The saturation field of a spin-(1, ½, ½, ½) Heisenberg strip with four sites and two squares per cell

Each cell n ∈ ℤ has spins aₙ, bₙ, cₙ and dₙ of lengths 1, ½, ½ and ½ (ħ = 1), and

H = H₀ − h Sᶻ_total, with H₀ = Σₙ [aₙ·bₙ + aₙ·cₙ + dₙ·aₙ₊₁ + aₙ·aₙ₊₁ + bₙ·bₙ₊₁ + cₙ·dₙ].

Bracket h_sat, the least h at which the polarized state is a ground state.

Upper bounds are rounded up.

The polarized state has ⟨H₀⟩ = 3 × 1/2 + 1 + 2 × 1/4 = 3 per cell. A magnon (one spin lowered by a step) of momentum k costs an eigenvalue of h + T, where the Hermitian matrix T has

T_aa = −3.5 + 2 cos k, T_bb = −2 + cos k, T_cc = −1.5, T_dd = −1.5, T_ab = 0.5√2, T_ac = 0.5√2, T_ad = 0.5√2 e^(−ik), T_bc = 0, T_bd = 0, T_cd = 0.5.

With u = cos k, det(h + T) = h⁴ + 3uh³ − 8.5h³ + 2u²h² − 16.5uh² + 24h² − 6u²h + 28uh − 27h + 4.5u² − 14.5u + 10. This is h(h − 1)(h − 2)(h − 2.5) at k = 0 and (h − 1)(h³ − 10.5h² + 32h − 29) at k = π. Over all k, the largest root in h occurs at k = π. Below it a magnon lowers the energy, so h_sat ≥ h₁ ≈ 5.925638.

For each spin let ν = s − Sᶻ and β = S⁺/√(2s). Then, summing the quadratic form over sites, H = const + β†(h + T)β + V, with

V = Σₙ [ν(aₙ)ν(bₙ) + ν(aₙ)ν(cₙ) + ν(dₙ)ν(aₙ₊₁) + ν(aₙ)ν(aₙ₊₁) + ν(bₙ)ν(bₙ₊₁) + ν(cₙ)ν(dₙ) + (h − 3.5) ν(aₙ)(ν(aₙ) − 1)/2].

Every part is nonnegative at h₁, so h_sat = h₁ exactly.

For comparison, H is the sum of the translates of

K = (1/2) (a₁·b₁ + a₂·b₂) + a₁·c₁ + d₁·a₂ + a₁·a₂ + b₁·b₂ + c₁·d₁ − h[(1/2) (aᶻ₁ + aᶻ₂ + bᶻ₁ + bᶻ₂) + cᶻ₁ + dᶻ₁],

whose polarized state lies below all its states with 1, 2, 3 and 4 magnons beyond h ≈ 5.92564, 4.962, 4.078 and 3.202 respectively (no larger number needs more than the highest of these), so h_sat ≤ 5.92564.

With coupling g on cₙ·dₙ, the cluster d₁…c₃ confirms each h₁ as h_sat to 0.00001:

g | h₁ | reached at
−1 | 5.8467 | k = π
0.25 | 5.8887 | k = π
0.5 | 5.8997 | k = π
1.5 | 5.9582 | k = π
2 | 6 | k = π
3 | 6.1294 | k = π